Bounding an observable with 2-RDM conditions: 6 electrons in 7 orbitals of acetylene beside the methyl cation, 3.40 Å apart

Acetylene beside the methyl cation, stacked in parallel 3.40 Å apart (atoms 1 to 4 are the first one's). Its heavy atoms lie in the yz plane. Bond lengths in Å: C1–C2 1.19; C2–H4 1.05. We keep 6 electrons in 7 atom-centred combinations of RHF/cc-pVDZ orbitals, and freeze the other 16. They are 1 = sp(C2→H4), 2 = s(H4), 3 = p(C1), 4 = p(C2), 5 = p′(C1), 6 = p′(C2), 7 = pz(C5).

H = Σ h_pq E_pq + ½ Σ (pq|rs)(E_pq E_rs − δ_qr E_ps), where E_pq = a_p†a_q + b_p†b_q, and a and b annihilate up and down electrons. Our bounds are for this finite model, defined by these rounded integrals, with h_pq = h_qp, (pq|rs) = (qp|rs) = (rs|pq) and all others zero. Repulsion integrals under 2 were replaced by their mean field. All energies are in millihartree.
h11 = −2976, h22 = −2163, h33 = −2258, h44 = −2708, h55 = −2258, h66 = −2712, h77 = −1183, h12 = −433, h13 = −1, h14 = 2, h17 = −2, h23 = −3, h24 = −3, h27 = −1, h34 = −138, h37 = 14, h47 = 8, h56 = −145
(11|11) = 848, (11|22) = 526, (11|33) = 315, (11|44) = 629, (11|55) = 316, (11|66) = 632, (11|77) = 155, (22|22) = 829, (22|33) = 215, (22|44) = 388, (22|55) = 215, (22|66) = 389, (22|77) = 140, (33|33) = 621, (33|44) = 356, (33|55) = 560, (33|66) = 346, (33|77) = 164, (44|44) = 621, (44|55) = 346, (44|66) = 560, (44|77) = 164, (55|55) = 627, (55|66) = 357, (55|77) = 156, (66|66) = 627, (66|77) = 156, (77|77) = 608
(12|12) = 15, (13|13) = 4, (14|14) = 79, (15|15) = 4, (16|16) = 79, (24|24) = 5, (26|26) = 5, (34|34) = 7, (35|35) = 32, (46|46) = 32, (56|56) = 7
(11|12) = −3, (11|13) = 3, (11|14) = 2, (11|34) = −25, (11|47) = 5, (11|56) = −23, (22|12) = 18, (22|13) = 2, (22|14) = 2, (22|23) = 2, (22|27) = −3, (22|34) = −12, (22|56) = −12, (33|12) = −5, (33|34) = −11, (33|37) = 4, (33|56) = −9, (44|12) = −13, (44|14) = 3, (44|34) = −11, (44|47) = 4, (44|56) = −9, (55|12) = −5, (55|34) = −11, (55|37) = 3, (55|56) = −9, (66|12) = −13, (66|34) = −11, (66|47) = 3, (66|56) = −9, (77|13) = 3, (77|14) = −13, (77|24) = −3, (77|34) = 4, (77|37) = 7, (77|47) = 7
(13|14) = −13, (14|24) = 2, (15|16) = −12, (16|26) = 2, (34|56) = 5, (35|46) = 5

We want two-sided bounds on A = E71, the bond order between sp(C2→H4) and pz(C5), in the lowest singlet. Which conditions matter for it? The variational 2-RDM (two-electron reduced density matrix) lower bound, or bootstrap, is a semidefinite program. Its unknowns are the one- and two-body moments (expectation values), and it minimizes ⟨H⟩ under conditions that the true state meets. The moments that it finds, the minimizer, need not be those of any state. They can be taken real, and averaged over spin rotations and the changes of orbitals' signs that leave H unchanged. We start with the sum rules ⟨N⟩ = 6, ⟨E_pq N⟩ = 6⟨E_pq⟩ and ⟨S²⟩ = 0, and with ⟨O†O⟩ ≥ 0 for every O that removes two electrons (the P condition), adds two (Q) or moves one (G). To bound A, we minimize ⟨A⟩ or ⟨−A⟩ instead, with the ceiling ⟨H⟩ ≤ −10423.92, which is just above the energy of the trial state. At each step we try further conditions, going on to larger ones, up to a limit, if none gains much. We shortlist them by their results, and from that list keep the cheapest that narrows the range at least nine tenths as much as the best. Tables also give the gain in the energy bound.

For orbital 1, say, α1 = a1†a1, β1 = b1†b1, α1′ = 1 − α1, n1 = E11, m1 = 2 − n1, q1 = n1 − 1, S1 is its spin, and s1 and d1 project on single and double occupation. A configuration lists the number of electrons in each orbital. We compare with a trial state, here the lowest singlet eigenvector, at −10423.926. Its main configurations, with their weights rounded down, are 1111110 21.6%, 2011110 12.0%, 1102110 6.0%, 1111020 5.9%, 1120110 5.7%, 1111200 5.6%. Numbers are computed in floating point unless they are called proved. Proved bounds are rounded outwards. Unproved energies and gains can be off by 1 in their last digit, as we round them so that they add up. Working uses the printed numbers, an expectation value given without working uses the unrounded moments, and a 0 may be a small number rounded.

The trial state has ⟨A⟩ = 0.0126. Adding λA to H, made Hermitian, would change its energy by λ⟨A⟩ − ½χλ² to second order, with χ = 1.16 per hartree. So actual states with a small extra energy g can shift ⟨A⟩ by about √(2χg). P, Q and G bound the energy by −10430.326, which is g = 6.406 below the ceiling, and that suggests a range of ±0.1219. Diagonalizing H + λA for all λ shows that actual singlet states within that g shift it by −0.1218 and +0.1213 at most.

Step 1. The range is −0.1099 to 0.1352, a width of 0.2451. We always look at the end that is further from the trial state's value. Here that is the upper end, the minimizer of ⟨−A⟩. We show a few of the moments, rounded, in units of 10⁻⁴. We mostly pick ones that differ a lot from the trial state's, or that A or a test below depends on.
moment | meaning | trial state | minimizer
n7 | electrons in pz(C5) | 403 | 629
S1·S6 | spin correlation of sp(C2→H4) and p′(C2) | 163 | 249
S1·S7 | spin correlation of sp(C2→H4) and pz(C5) | −5 | −79
E71 | an electron from sp(C2→H4) to pz(C5) | 126 | 1352
E72 | an electron from s(H4) to pz(C5) | 68 | 1050
E72m2 | an electron from s(H4) to pz(C5), times holes in s(H4) | 40 | 656
E71E65 | electrons from sp(C2→H4) to pz(C5) and from p′(C1) to p′(C2) | 134 | 1438
Against the trial state, the minimizer changes the terms of H that move no electrons by −14.04. Among the others, it saves most on moving an electron from sp(C2→H4) to pz(C5) (−0.49), then an electron from s(H4) to pz(C5) (−0.42), then two electrons from sp(C2→H4) to p(C1) and p(C2) (−0.38).

In the first two steps we search separately for broken equations ⟨[H, E_pq]⟩ = 0, and may reserve a numbered test for one of them, even if other kinds of test promise more. To find the other numbered tests, we scan thousands of simple inequalities at the minimizer, and pick a few that it breaks, favouring short ones with a large estimated gain.

(1) An eigenstate's energy doesn't change to first order when pz(C5) is rotated into s(H4), so ⟨[H, E27]⟩ = 0. We write out the commutator's largest terms, with the moments as plain numbers, and add the others last.
⟨[H, E27]⟩ = ⟨647 E72 − 454 E71 − 689 E72m2 + 371 E72q1 + 4 + 224 E72q4 + 2 E21 + …⟩ = 647(0.105) − 454(0.1352) − 689(0.0656) + 371(−0.0437) + 4 + 224(0.0109) + 2(0.9523) + (−3.85) ≈ −50.36, which is impossible.

Erdahl's T2 condition is ⟨O†O + OO†⟩ ≥ 0 for any sum O of products of a creator followed by two annihilators. The three-body terms cancel.
(2) This tests the amplitude for moving two electrons from sp(C2→H4) and p′(C1) to p′(C2) and pz(C5) with the T2 operators u = a6†a1a2, v = a5†a2a7 and w = b6†b1a2, writing (u,v) for ⟨u†v + vu†⟩.
(u,u) = ⟨α1α2α6′ + α1′α2′α6⟩ = ⟨α6 + α1α2 − α1α6 − α2α6⟩ = 5007 + 3 − 3017 − 1950 = 43
(v,v) = ⟨α2α5′α7 + α2′α5α7′⟩ = ⟨α5 − α2α5 + α2α7 − α5α7⟩ = 4983 − 2034 + 76 − 156 = 2869
(w,w) = ⟨β1α2β6′ + β1′α2′β6⟩ = ⟨β6 + β1α2 − β1β6 − α2β6⟩ = 5007 + 2787 − 3017 − 2106 = 2671
(u,v) = ⟨−a6†a7†a5a1⟩ = 339
(u,w) = ⟨a1†b6†b1a6⟩ = −166
(v,w) = ⟨−a7†b6†b1a5⟩ = −42
For O = 17u − 2v + w, (O,O) = 289(43) + 4(2869) + 2671 − 68(339) + 34(−166) − 4(−42) = −1954, which is impossible. The trial state gives 13160.

T1 is like T2, but for products of three annihilators. T2′ extends T2 by letting each of its two squares add its own single annihilators, on any of the same orbitals, to O. Braces limit O to some orbitals. Three sets in braces give the orbitals for each of O's three factors. Doublet or quartet limits O to that spin. A triangle inequality says that the probabilities of an occupation pattern on three spin orbitals and of its opposite have a nonnegative sum. The Brillouin conditions are ⟨[H, E_pq]⟩ = 0, which holds in any eigenstate. The stability condition is ⟨[O†, [H, O]]⟩ ≥ 0 for every combination O of the E_pq, which keeps N and S and so can't lower the energy.
A condition's cost is its number of Lagrange multipliers: one for an equation or inequality, and r(r + 1)/2 for each spin block with r rows, which makes 3724 for P, Q and G.
To search for good orbitals for a type of condition, we estimate the gains of many choices for the end that we look at, solve with up to three of the most promising, and list the best for that end. Other candidates may just take the orbitals of a numbered test. In all we solve with 14 conditions, and list 8.
condition | cost | energy gain | least ⟨A⟩ | greatest ⟨A⟩ | width
(1) alone | 1 | 0.000 | −0.0315 | 0.0582 | 0.0897
Brillouin conditions | 21 | 0.000 | −0.0243 | 0.0502 | 0.0745
T2 on {5,6}†{2}{1,7} | 46 | 0.236 | −0.1077 | 0.1334 | 0.2411
quartet T2 on {1,2,3,4} | 300 | 0.701 | −0.1069 | 0.1322 | 0.2391
all triangle inequalities | 728 | 0.000 | −0.1099 | 0.1351 | 0.2450
T1 on {1,2,3,4,7} | 875 | 1.102 | −0.0988 | 0.1240 | 0.2228
T2′ on {1,3,4,7}†{1,2}{1,2,7} | 981 | 0.590 | −0.1042 | 0.1296 | 0.2338
stability condition | 1225 | 0.000 | −0.1087 | 0.1350 | 0.2437
The Brillouin conditions close 0% of the energy gap, but 70% of the range. We keep (1) alone.

Step 2. We look at the upper end, the minimizer of ⟨−A⟩.
moment | meaning | trial state | minimizer
n7 | electrons in pz(C5) | 403 | 743
q2n7 | excess electrons in s(H4) times electrons in pz(C5) | −117 | −258
E71 | an electron from sp(C2→H4) to pz(C5) | 126 | 582
E74 | an electron from p(C2) to pz(C5) | −1940 | −2291
E71m1 | an electron from sp(C2→H4) to pz(C5), times holes in sp(C2→H4) | 57 | 492

(3) An eigenstate's energy doesn't change to first order when pz(C5) is rotated into sp(C2→H4), so ⟨[H, E17]⟩ = 0.
⟨[H, E17]⟩ = ⟨−693 E71m1 + 538 E71 − 454 E72 + 465 E71q4 + 476 E71q6 + 386 E71q2 + 79 E41E74 + …⟩ = −693(0.0492) + 538(0.0582) − 454(0.0496) + 465(0.0233) + 476(0.0182) + 386(−0.0109) + 79(−0.039) + (−5.88) ≈ −18.97, which is impossible.

(4) X = α1 + α2 + α7 − 1 takes integer values, so X(X − 1) ≥ 0.
⟨½X(X − 1)⟩ = ⟨1 − α1 − α2 − α7 + α1α2 + α1α7 + α2α7⟩ = 10000 − 5893 − 4072 − 371 + 2 + 222 + 97 = −15, which is impossible. The trial state gives 12.6.

We can ask that a few orbitals have a positive reduced density matrix, with only the electron numbers and spins that the other orbitals can complete. Its higher moments are new unknowns, shared with any other condition on those orbitals.
We solve with 16 conditions, and list 8.
condition | cost | energy gain | least ⟨A⟩ | greatest ⟨A⟩ | width
(3) alone | 1 | 0.000 | −0.0246 | 0.0510 | 0.0756
Brillouin conditions | 21 | 0.000 | −0.0243 | 0.0502 | 0.0745
(4) for every choice of orbitals | 35 | 0.000 | −0.0303 | 0.0569 | 0.0872
density matrix of {1,2,7} | 105 | 0.098 | −0.0284 | 0.0550 | 0.0834
quartet T2 on {1,2,3,4,5,6,7}†{1,7}{2,7} | 231 | 0.256 | −0.0274 | 0.0547 | 0.0821
T2 on {1,2,7} | 423 | 0.006 | −0.0301 | 0.0569 | 0.0870
stability condition | 1225 | 0.000 | −0.0315 | 0.0582 | 0.0897
T1 on {1,2}{2,4,6}{1,2,3,4,5,7} | 1415 | 2.016 | −0.0217 | 0.0485 | 0.0702
We keep T1 on {1,2}{2,4,6}{1,2,3,4,5,7}.

Step 3. We look at the upper end, the minimizer of ⟨−A⟩.
moment | meaning | trial state | minimizer
n7 | electrons in pz(C5) | 403 | 653
q3 | excess electrons in p(C1) | −199 | −327
s3 | p(C1) singly occupied | 6134 | 6177
E71 | an electron from sp(C2→H4) to pz(C5) | 126 | 485
E74 | an electron from p(C2) to pz(C5) | −1940 | −2235

(5) X = −q3 − q4, or 2 less the electrons in p(C1) and p(C2), takes integer values, so X² ≥ X.
⟨X⟩ = ⟨−q3 − q4⟩ = −(−327) − (−237) = 564
⟨X²⟩ = ⟨2 − s3 − s4 + 2 q3q4⟩ = 20000 − 6177 − 6162 + 2(−3562) = 537
⟨½X(X − 1)⟩ = ½(537) − ½(564) = −13.5, which is impossible. The trial state gives 22.1.

We solve with 22 conditions, and list 10. From a long list like this one we also drop some at random, but never the best of all for that end.
condition | cost | energy gain | least ⟨A⟩ | greatest ⟨A⟩ | width
(5) alone | 1 | 0.037 | −0.0216 | 0.0484 | 0.0700
density matrix of {3,4} | 15 | 0.037 | −0.0216 | 0.0484 | 0.0700
Brillouin conditions | 21 | 0.001 | −0.0168 | 0.0428 | 0.0596
all triangle inequalities | 728 | 0.000 | −0.0217 | 0.0485 | 0.0702
density matrix of {1,2,3,4} | 902 | 0.848 | −0.0183 | 0.0451 | 0.0634
stability condition | 1225 | 0.000 | −0.0217 | 0.0485 | 0.0702
T2 on {3,4,7}†{1,2,5,6}{1,2,5,6} | 1347 | 0.308 | −0.0207 | 0.0475 | 0.0682
density matrices of {1,2,3,4} and {1,2,5,6} | 1804 | 1.747 | −0.0142 | 0.0409 | 0.0551
T1 on {1,3,4,6}{3,4,5,6}{1,2,3,4,5} | 2226 | 1.003 | −0.0179 | 0.0450 | 0.0629
T1 on {1,2,3,4,5,6} | 2695 | 1.269 | −0.0168 | 0.0439 | 0.0607
We keep the density matrices of {1,2,3,4} and {1,2,5,6}.

Step 4. We look at the upper end, the minimizer of ⟨−A⟩. The unit is now 10⁻⁵.
moment | meaning | trial state | minimizer
n7 | electrons in pz(C5) | 4027 | 5620
q2n7 | excess electrons in s(H4) times electrons in pz(C5) | −1170 | −1816
S2·S7 | spin correlation of s(H4) and pz(C5) | 35 | −242
E71 | an electron from sp(C2→H4) to pz(C5) | 1261 | 4091
E74 | an electron from p(C2) to pz(C5) | −19398 | −21573

(6) X = q1 + q2 + n7, the electrons in sp(C2→H4), s(H4) and pz(C5) less 2, takes integer values, so X² ≥ X.
⟨X⟩ = ⟨q1 + q2 + n7⟩ = 18418 + (−18889) + 5620 = 5149
⟨X²⟩ = ⟨2 + n7 − s1 − s2 + 2 d7 + 2 q1q2 + 2 q1n7 + 2 q2n7⟩ = 200000 + 5620 − 55657 − 55806 + 2(44) + 2(−43935) + 2(1150) + 2(−1816) = 5043
⟨½X(X − 1)⟩ = ½(5043) − ½(5149) = −53, which is impossible. The trial state gives 184.

We solve with 12 conditions, and list 8.
condition | cost | energy gain | least ⟨A⟩ | greatest ⟨A⟩ | width
Brillouin conditions | 21 | 0.003 | −0.0106 | 0.0367 | 0.0473
density matrix of {1,2,7} | 105 | 0.001 | −0.0141 | 0.0407 | 0.0548
density matrices of {1,2,7}, {1,3,5}, {3,5,6} and {4,5,6} | 420 | 0.166 | −0.0137 | 0.0404 | 0.0541
T1 on {3,4,7}{3,5,6,7}{4,5,6,7} | 796 | 0.239 | −0.0134 | 0.0399 | 0.0533
quartet T2 on {1,2,3,4,5,6,7}†{3,5,6,7}{4,5,6,7} | 2485 | 0.104 | −0.0133 | 0.0397 | 0.0530
T1 on {1,3,4,5,6,7} | 2695 | 0.335 | −0.0127 | 0.0390 | 0.0517
all of T1 | 6958 | 0.693 | −0.0089 | 0.0348 | 0.0437
T2 on {3,4,5,6,7}†{3,4,5,6}{3,4,5,6,7} | 8535 | 0.424 | −0.0123 | 0.0385 | 0.0508
The Brillouin conditions close under 1% of the energy gap, and 14% of the range. We keep all of T1.

Step 5. We look at the upper end, the minimizer of ⟨−A⟩. The unit is now 10⁻⁴.
moment | meaning | trial state | minimizer
n7 | electrons in pz(C5) | 403 | 512
q3 | excess electrons in p(C1) | −199 | −264
E71 | an electron from sp(C2→H4) to pz(C5) | 126 | 348
E73 | an electron from p(C1) to pz(C5) | −1941 | −2087
E74 | an electron from p(C2) to pz(C5) | −1940 | −2095

Three-positivity is ⟨O†O⟩ ≥ 0 for every O with terms of degree one and three, with the three-body moments as new unknowns.
We solve with 16 conditions, and list 8.
condition | cost | energy gain | least ⟨A⟩ | greatest ⟨A⟩ | width
Brillouin conditions | 21 | 0.001 | −0.0053 | 0.0309 | 0.0362
T2 on {1,2,3} | 423 | 0.000 | −0.0089 | 0.0348 | 0.0437
density matrix of {1,3,5,6} | 902 | 0.284 | −0.0078 | 0.0336 | 0.0414
three-positivity on {1,2,7} | 1094 | 0.000 | −0.0089 | 0.0348 | 0.0437
stability condition | 1225 | 0.000 | −0.0089 | 0.0348 | 0.0437
quartet T2 on {1,2,3,4,5,6} | 4095 | 0.016 | −0.0089 | 0.0347 | 0.0436
three-positivity on {1,3,5,6} | 5732 | 0.221 | −0.0083 | 0.0341 | 0.0424
T2 on {1,2,3,4,5,6}†{5,6}{1,2,3,4,5,6} | 8745 | 0.303 | −0.0077 | 0.0332 | 0.0409
We keep the Brillouin conditions.

Step 6. We look at the upper end, the minimizer of ⟨−A⟩.
moment | meaning | trial state | minimizer
n7 | electrons in pz(C5) | 403 | 468
S2·S7 | spin correlation of s(H4) and pz(C5) | 4 | −10
E71 | an electron from sp(C2→H4) to pz(C5) | 126 | 309
E74 | an electron from p(C2) to pz(C5) | −1940 | −1980
E43E65 | electrons from p(C1) to p(C2) and from p′(C1) to p′(C2) | 7216 | 6987

We solve with 5 conditions, and list 4.
condition | cost | energy gain | least ⟨A⟩ | greatest ⟨A⟩ | width
density matrices of {1,2,7}, {1,3,5}, {1,3,6} and {1,3,7} | 420 | 0.000 | −0.0053 | 0.0308 | 0.0361
stability condition | 1225 | 0.000 | −0.0053 | 0.0309 | 0.0362
quartet T2 on {1,2,3,4,5,6}†{2,4,5,6}{3,4,5,6} | 1830 | 0.000 | −0.0053 | 0.0309 | 0.0362
T2′ on {1,2,3,4,5,6}†{3,5,6}{1,2,3,4,5,6} | 17853 | 0.660 | −0.0027 | 0.0283 | 0.0310
We keep T2′ on {1,2,3,4,5,6}†{3,5,6}{1,2,3,4,5,6}.

For comparison, we add whole conditions to P, Q and G in place of ours.
condition | cost | energy gap | width | width with the Brillouin conditions too
all of T1 | 6958 | 2.378 | 0.1495 | 0.0393
all of T2′ | 74781 | 0.560 | 0.0725 | 0.0172

For the conditions that we kept, the Lagrange multipliers write A and −A as constants plus terms with nonnegative expectation values (sum-of-squares certificates, too long to print). Rounding them and the trial state, checking in exact arithmetic and rounding the result outwards proves −0.0027 ≤ ⟨A⟩ ≤ 0.0284.